A ground-state bootstrap for a spin-½ chain with XXZ, XZ and ZX terms

Each site n ∈ ℤ has a spin ½, with Pauli matrices Xₙ, Yₙ, Zₙ, and

H = Σₙ [XₙXₙ₊₁Zₙ₊₂ − 0.5 XₙZₙ₊₁ + ZₙXₙ₊₁].

Without a trial state, bound ⟨XₙZₙ₊₁⟩ and the energy per site, e, in every translation-invariant ground state.

Bounds are rounded outwards (lower ones down, upper ones up). Widths and percentages come from the printed bounds.

A ground state is stationary and no local operator A can lower its energy, so ⟨[H, A]⟩ = 0 and ⟨A†[H, A]⟩ ≥ 0. Here

[H, Xₙ] = 2i(−0.5Xₙ₋₁Yₙ + YₙXₙ₊₁ + Xₙ₋₂Xₙ₋₁Yₙ),
[H, Yₙ] = 2i(0.5Xₙ₋₁Xₙ + Zₙ₋₁Zₙ − XₙXₙ₊₁ − 0.5ZₙZₙ₊₁ − Xₙ₋₂Xₙ₋₁Xₙ + Xₙ₋₁ZₙZₙ₊₁ + ZₙXₙ₊₁Zₙ₊₂),
[H, Zₙ] = 2i(−Zₙ₋₁Yₙ + 0.5YₙZₙ₊₁ − Xₙ₋₁YₙZₙ₊₁ − YₙXₙ₊₁Zₙ₊₂).

A semidefinite program over locally translation-invariant density matrices on four spins gives only ⟨XₙZₙ₊₁⟩ ≥ −0.708. Each line adds one equation, or the real part of one inequality, rescaled and with its strings translated to the origin. It was picked for its gain and brevity, from up to 12 violated ones tried at that step. Its value at the previous optimum and the program's new bound follow.
- A = X₁Y₂: ⟨X₁ + 2Z₁Z₂ − 2X₁X₃ − 2X₁X₂X₃ − X₁Y₂Y₃ − X₁Z₂Z₃ + 2X₁X₂Y₃Y₄ + 2X₁Z₂X₃Z₄⟩ = 0 (was 2.00), and now ⟨XₙZₙ₊₁⟩ ≥ −0.671.
- A = Z₂ − 2X₁Z₂: ⟨17X₁Z₂ − 2Z₁X₂ − 32X₁X₂Z₃ + 8X₁X₂X₃Z₄⟩ ≥ 0 (was −9.02), and now ⟨XₙZₙ₊₁⟩ ≥ −0.634.
- A = Y₁Z₂: ⟨Z₁ − 2X₁Z₂ − X₁X₂Z₃ − Y₁Y₂Z₃ − 2Z₁Z₂Z₃ + 2X₁X₂X₃Z₄ + 2Y₁Y₂X₃Z₄⟩ = 0 (was 0.65), and now ⟨XₙZₙ₊₁⟩ ≥ −0.626.
- A = 2Z₂ − 2X₁Z₂ + Z₁Z₂: ⟨4X₁ − 3X₁X₂ − 15X₁Z₂ + 6Z₁X₂ + Z₁Z₂ + 2X₁X₂X₃ + 26X₁X₂Z₃ + 2X₁Z₂Z₃ − 4Z₁X₂Z₃ − 8X₁X₂X₃Z₄ + 4Z₁X₂X₃Z₄⟩ ≤ 0 (was 0.91), and now ⟨XₙZₙ₊₁⟩ ≥ −0.618.

Starting afresh from ⟨XₙZₙ₊₁⟩ ≤ 0.708:
- A = X₁Y₂: ⟨X₁ + 2Z₁Z₂ − 2X₁X₃ − 2X₁X₂X₃ − X₁Y₂Y₃ − X₁Z₂Z₃ + 2X₁X₂Y₃Y₄ + 2X₁Z₂X₃Z₄⟩ = 0 (was 2.00), and now ⟨XₙZₙ₊₁⟩ ≤ 0.671.
- A = 2X₁ − iY₁X₂ + iZ₁Y₂: ⟨X₁Z₂ + 2Y₁Y₂ + 10Z₁X₂ + 2Z₁Z₃ + 7X₁X₂Z₃ + 4X₁X₂X₄⟩ ≤ −4 (was 7.95), and now ⟨XₙZₙ₊₁⟩ ≤ 0.632.
- A = Y₁Z₂: ⟨Z₁ − 2X₁Z₂ − X₁X₂Z₃ − Y₁Y₂Z₃ − 2Z₁Z₂Z₃ + 2X₁X₂X₃Z₄ + 2Y₁Y₂X₃Z₄⟩ = 0 (was −2.13), and now ⟨XₙZₙ₊₁⟩ ≤ 0.588.
- A = 2X₁ + Z₂ − 2iY₁X₂: ⟨X₁Z₂ − 8Y₁Y₂ − 34Z₁X₂ + 8X₁X₃ − 28X₁X₂Z₃ + 8Z₁Z₂Z₃ − 16X₁X₂X₄⟩ ≥ 16 (was 12.77), and now ⟨XₙZₙ₊₁⟩ ≤ 0.578.

Starting afresh from e ≤ 1.392:
- A = 2Y₁ + 2iX₁X₂ + iZ₁Z₂: ⟨4X₁ + 13X₁Z₂ + 8Y₁Y₂ − 20Z₁X₂ + 4X₁X₃ + 4Z₁Z₃ − 22X₁X₂Z₃ − 8X₁Y₂Y₃ + 4X₁Z₂X₃ − 8X₁X₂X₄⟩ ≥ 10 (was −42.33), and now e ≤ 0.142.
- A = 2Z₂ − iY₁X₂ + 2iZ₁Y₂: ⟨X₁Z₂ − 8Y₁Y₂ − 38Z₁X₂ − 8X₁X₃ − 28X₁X₂Z₃ + 8Z₁Z₂Z₃ − 16Z₁X₃Z₄⟩ ≥ 16 (was −17.19), and now e ≤ 0.043.
- A = X₁Z₂ − 2Y₁Y₂: ⟨5X₁Z₂ − 8Z₁X₂ − 2X₁X₃ − 2Z₁Z₃ − 11X₁X₂Z₃ + 4X₁X₂X₄ + 4Z₁X₃Z₄⟩ ≥ 0 (was −7.59), and now e ≤ −0.151.

The state may be averaged over complex conjugation and over the Pauli strings that commute with H, which settles many equations. With the remaining ones that fit the window (for single strings A within it), and the inequalities of all A on k adjacent spins, the bounds are as follows. Widths are those of e, relative to the estimate |e| ≈ 1.21047 from the trial state below.

spins | k | equations | ⟨XₙZₙ₊₁⟩ | e | width / |e| | time
3 | 1 | 1 | −0.704 to 0.708 | −1.524 to 0.001 | 126% | 0.06 s
4 | 2 | 6 | −0.590 to 0.541 | −1.391 to −0.373 | 84% | 0.1 s
5 | 3 | 28 | −0.453 to 0.493 | −1.2610 to −0.732 | 44% | 1 s
6 | 3 | 121 | −0.359 to 0.473 | −1.240 to −0.765 | 39% | 26 s

A matrix-product state of bond dimension 32 has ⟨XₙZₙ₊₁⟩ = 0.4080 and proves e ≤ −1.21047. On five spins:

conditions | ⟨XₙZₙ₊₁⟩
equations only | −0.592 to 0.592
equations, k = 1 | −0.591 to 0.575
equations, k = 2 | −0.581 to 0.517
equations, k = 3 | −0.453 to 0.493
e ≤ −1.21047 only | 0.130 to 0.589
equations, k = 3, e ≤ −1.21047 | 0.186 to 0.475

The interval from commutators, of width 0.946, is 2.1 times wider than the one from the trial energy, of width 0.459. On five spins positivity alone gives e ≥ −1.2652, and commutators raise that to −1.2610, closing about 8% of its gap to −1.21047. Without a trial state, the best bounds are −0.359 ≤ ⟨XₙZₙ₊₁⟩ ≤ 0.473 and −1.240 ≤ e ≤ −0.765. They come from the first table's row for six spins. The programs' certificates are not printed.